Quantum Max Cut on a 3-regular graph with 12 vertices and 18 edges, with weights

On 12 qubits, hᵢⱼ = (1 − SWAPᵢⱼ)/2 projects on a singlet. Bound the top eigenvalue λ of Σ w hᵢⱼ over the 18 edges:
w = 3 on 1–2, 3–12, 4–5, 6–7
w = 2 on 2–3, 2–9, 3–4, 5–11, 8–10
w = 1 on 1–4, 1–7, 5–6, 6–12, 7–8, 8–9, 9–10, 10–11, 11–12

Bounds are rounded outwards (lower ones down, upper ones up). Percentages come from the printed bounds, and the share of λ that the matching achieves is rounded down.

Any state's score bounds λ from below. A maximum cut, {1,3,5,6,8,9,11} | {2,4,7,10,12}, misses 5–6, 5–11, 8–9, and scores 27/2 as a product state. Singlets on the matching 1–2, 3–12, 4–5, 6–7, 8–10 leave 1/4 on the other edges, and score 14 + 17/4 = 18.25.

From above, a star of d edges has Σh ≤ (d+1)/2, so the positive parts of 2⟨h⟩ − 1 form a fractional matching. Its dual, yᵢ + yⱼ ≥ w with y = 3 on {5,7}, 2 on {2,3} and 1 on {1,8,10,12} (0 elsewhere), gives λ ≤ (31 + 14)/2 = 22.5.

Squares of Hermitian operators are nonnegative, and expand by h² = h and {hᵢⱼ, hᵢₖ} = (hᵢⱼ + hᵢₖ − hⱼₖ)/2.
  (7 − 5h₁,₂ − 2h₂,₃ − 3h₂,₉)² = 49 − 32.5h₁,₂ − 16h₂,₃ − 22.5h₂,₉ − 5h₁,₃ − 7.5h₁,₉ − 3h₃,₉, weight 28
  (4 − h₂,₃ − 2h₃,₄ − 3h₃,₁₂)² = 16 − 4.5h₂,₃ − 8h₃,₄ − 10.5h₃,₁₂ − h₂,₄ − 1.5h₂,₁₂ − 3h₄,₁₂, weight 40
  (2 − (h₁,₄ + h₃,₄ + h₄,₅))² = 4 − 2(h₁,₄ + h₃,₄ + h₄,₅) − 0.5(h₁,₃ + h₁,₅ + h₃,₅), weight 157
  (5 − 3(h₄,₅ + h₅,₁₁) − h₅,₆)² = 25 − 15(h₄,₅ + h₅,₁₁) − 6h₅,₆ − 1.5(h₄,₆ + h₆,₁₁) − 4.5h₄,₁₁, weight 42
  (9 − 2h₅,₆ − 7h₆,₇ − 3h₆,₁₂)² = 81 − 22h₅,₆ − 59.5h₆,₇ − 31.5h₆,₁₂ − 7h₅,₇ − 3h₅,₁₂ − 10.5h₇,₁₂, weight 3
  (4 − (h₁,₇ + h₇,₈) − 3h₆,₇)² = 16 − 5(h₁,₇ + h₇,₈) − 12h₆,₇ − 1.5(h₁,₆ + h₆,₈) − 0.5h₁,₈, weight 63
  (3 − 2(h₈,₁₀ + h₁₀,₁₁))² = 9 − 6(h₈,₁₀ + h₁₀,₁₁) − 2h₈,₁₁, weight 52
  (7 − 5h₃,₁₂ − 2h₆,₁₂ − 3h₁₁,₁₂)² = 49 − 32.5h₃,₁₂ − 16h₆,₁₂ − 22.5h₁₁,₁₂ − 5h₃,₆ − 7.5h₃,₁₁ − 3h₆,₁₁, weight 14
  (3 − 2(h₈,₉ + h₈,₁₀ + h₉,₁₀))² = 9 − 6(h₈,₉ + h₈,₁₀ + h₉,₁₀), weight 53
The weighted sum is ≥ 0, with constant 28×49 + 40×16 + 157×4 + 42×25 + 3×81 + 63×16 + 52×9 + 14×49 + 53×9 = 6572. Dropping non-edges, each coefficient of −h should reach 315w:
  1–2: 28×32.5 = 910, short by 35
  1–4: 157×2 = 314, short by 1
  1–7: 63×5 = 315
  2–3: 28×16 + 40×4.5 = 628, short by 2
  2–9: 28×22.5 = 630
  3–4: 40×8 + 157×2 = 634
  3–12: 40×10.5 + 14×32.5 = 875, short by 70
  4–5: 157×2 + 42×15 = 944, short by 1
  5–6: 42×6 + 3×22 = 318
  5–11: 42×15 = 630
  6–7: 3×59.5 + 63×12 = 934.5, short by 10.5
  6–12: 3×31.5 + 14×16 = 318.5
  7–8: 63×5 = 315
  8–9: 53×6 = 318
  8–10: 52×6 + 53×6 = 630
  9–10: 53×6 = 318
  10–11: 52×6 = 312, short by 3
  11–12: 14×22.5 = 315
Since h ≤ 1, λ ≤ (6572 + 122.5)/315 < 21.2524.

Diagonalization certifies 19.7065 ≤ λ ≤ 19.7066. Measured from the lower end, the stars are 14% off and these squares 7.8%. At level k of a hierarchy, a semidefinite program finds the best sum of squares of degree-k polynomials in Paulis or swaps:
  Pauli level 1 (66 moments): λ ≤ 27.2871, 38% off
  swap level 1 (1551 moments, 1 s): λ ≤ 19.9708, 1.3% off
  Pauli level 2 (1551 moments, 2 s): λ ≤ 19.7631, 0.29% off

Uncertified ⟨h⟩ at swap level 1 (in brackets, the top eigenstate): 0.79 (0.80) on 1–2, 0.57 (0.54) on 1–4, 0.38 (0.32) on 1–7, 0.47 (0.43) on 2–3, 0.64 (0.65) on 2–9, 0.48 (0.44) on 3–4, 0.87 (0.92) on 3–12, 0.76 (0.75) on 4–5, 0.37 (0.30) on 5–6, 0.67 (0.70) on 5–11, 0.92 (0.97) on 6–7, 0.43 (0.35) on 6–12, 0.43 (0.33) on 7–8, 0.48 (0.47) on 8–9, 0.83 (0.90) on 8–10, 0.18 (0.11) on 9–10, 0.61 (0.53) on 10–11, 0.34 (0.20) on 11–12. The relaxation puts 17.551 on the 55 pairs within {1…8,10,11,12}, where a total spin ≥ 1/2 allows (11 − 1)(11 + 3)/8 = 17.5. That constraint alone gives 19.9658, closing 2% of the gap. Summed before rounding, the relaxation puts 3.126 on 3–4, 3–12, 4–5, 5–11, 11–12 (unweighted), whose top eigenvalue is ≈ 3.118. That constraint alone gains almost nothing.

By the printed squares alone, the matching achieves 18.25/21.2524 ≥ 85.8% of λ.